Glauber dynamics of the Ising model with mixed couplings on the Shastry–Sutherland lattice

Every site of the Shastry–Sutherland lattice (each site has 4 axial bonds and 1 diagonal bond) has a spin + or −. A configuration's weight has a factor 3/2 per axial bond with equal spins and 3/5 per diagonal bond with equal spins. At rate 1 each site is redrawn given the rest. Bound the generator's least nonzero decay rate Δ, for all large periodic systems whose sides are multiples of 6 cells.

All bounds and ranges are rounded outwards (lower limits down, upper ones up). The percentage width comes from the printed bounds.

Dobrushin's bound. A one-site difference between two coupled copies heals at rate 1. It spreads to a neighbour no faster than its influence, the total variation by which it changes that neighbour's law. So Δ ≥ 1 − Σ influence. Throughout, outside neighbours are treated as independent, even if shared or adjacent, which only adds cases. A site's law, as one neighbour (the partner) changes, with one row for each value of its odds:
other neighbours | odds +:− without the partner | P(+) if the partner is +, − | influence (decimals rounded up)
axial bond:
axial +++, diagonal + | 81:40 | 243/323, 27/47 | 0.1779
axial +++, diagonal − | 45:8 | 135/151, 15/19 | 300/2869
axial ++−, diagonal + | 9:10 | 27/47, 3/8 | 75/376
axial ++−, diagonal − | 5:2 | 15/19, 5/8 | 25/152
axial +−−, diagonal + | 2:5 | 3/8, 4/19 | 25/152
axial +−−, diagonal − | 10:9 | 5/8, 20/47 | 75/376
axial −−−, diagonal + | 8:45 | 4/19, 16/151 | 300/2869
axial −−−, diagonal − | 40:81 | 20/47, 80/323 | 0.1779
diagonal bond:
axial ++++ | 81:16 | 243/323, 135/151 | 0.1418
axial +++− | 9:4 | 27/47, 15/19 | 192/893
axial ++−− | 1:1 | 3/8, 5/8 | 1/4
axial +−−− | 4:9 | 4/19, 20/47 | 192/893
axial −−−− | 16:81 | 16/151, 80/323 | 0.1418
Here 1 − (4·75/376 + 1·1/4) is −9/188, so it fails.

Pairs. Minus the generator is a sum H of projectors hₓ = 1 − (conditional average over site x), which commute unless adjacent, so H² ≥ H + Σ{h,h′} over bonds. Also {h,h′} ≥ −c(h + h′), with c the two sites' maximal correlation given the rest. The largest distinct values:
bond | their odds without each other | joint weights | c²
axial | 9:10, 9:10 | [[81,60], [60,100]] | 4500²/(141·160·141·160) = 5625/141376
diagonal | 1:1, 1:1 | [[3,5], [5,3]] | 16²/(8·8·8·8) = 1/16
So the largest c on each bond equals the largest influence, and this gains nothing on Dobrushin.

The coefficient of h may depend on the other sites, which h leaves alone. An exact check shows {h,h′} + ah + a′h′ ≥ 0 with these a, listed by the site's odds without its partner, for partner +, −:
axial bond: 81:40 → 0.21, 0.165; 45:8 → 0.165, 0.097; 9:10 → 0.2, 0.2; 10:9 → 0.2, 0.2; 40:81 → 0.165, 0.21; 5:2 → 0.196, 0.154; 8:45 → 0.097, 0.165; 2:5 → 0.154, 0.196
diagonal bond: 81:16 → 0.12, 0.301; 9:4 → 0.194, 0.273; 16:81 → 0.301, 0.12; 1:1 → 0.251, 0.251; 4:9 → 0.273, 0.194
Over its bonds, a site's a add up, for example, to 4·0.21 + 0.12 = 0.96 amid axial ++++, diagonal +; 0.165 + 3·0.2 + 0.194 = 0.959 amid axial +++−, diagonal +; 2·0.2 + 2·0.154 + 0.251 = 0.959 amid axial ++−−, diagonal +; 0.097 + 3·0.196 + 0.273 = 0.958 amid axial +++−, diagonal −; 2·0.2 + 2·0.154 + 0.251 = 0.959 amid axial ++−−, diagonal −; 0.097 + 3·0.196 + 0.273 = 0.958 amid axial +−−−, diagonal +; 3·0.2 + 0.165 + 0.194 = 0.959 amid axial +−−−, diagonal −; 4·0.165 + 0.301 = 0.961 amid axial −−−−, diagonal +. The largest possible sum is 0.961, so Δ ≥ 0.039.

Clusters. A semidefinite program shares the products in H² among the bonds and the connected sets of k sites, so that each set's Σb{h,h′} + Σah is ≥ 0 for every boundary. Then Δ ≥ 1 − Σa, summed over the sets that contain a site.
k | shapes | boundary cases | Δ ≥ (each a constant) | Δ ≥ (each a depends on the neighbours) | unknowns in the latter | seconds
2 | 2 | 51 | fails (≈ −0.048) | 0.0432 | 26 | 0.04
3 | 3 | 487 | 0.450 | 0.478 | 143 | 1
Without the positive products of non-neighbours, k = 3 gives 0.478.

Upper bound. Δ ≤ ⟨H²⟩/⟨H⟩ for any test function. Take Σεₓuₓ, with u = 1, −1 on +, − and ε of one sign. With dₓ = hₓuₓ, the ratio is 1 + 2Σ_bonds Re(ε*ε′)⟨dd′⟩/Σ_sites |ε|²⟨d²⟩. Each average lies between its extremes over all boundary conditions of a surrounding patch:
patch | ⟨d²⟩ | ⟨dd′⟩ axial | ⟨dd′⟩ diagonal | Δ ≤
9 sites (0.02 s) | 0.758 to 0.872 | −0.159 to −0.13 | 0.157 to 0.201 | 0.635
14 sites (0.03 s) | 0.808 to 0.859 | −0.152 to −0.137 | 0.166 to 0.193 | 0.587
20 sites (0.6 s) | 0.839 to 0.852 | −0.15 to −0.144 | 0.183 to 0.187 | 0.544
Per cell, the last is 1 + (−16·0.144 + 4·0.187)/(4·0.852). So 0.478 ≤ Δ ≤ 0.544, a width of 12% of the upper bound.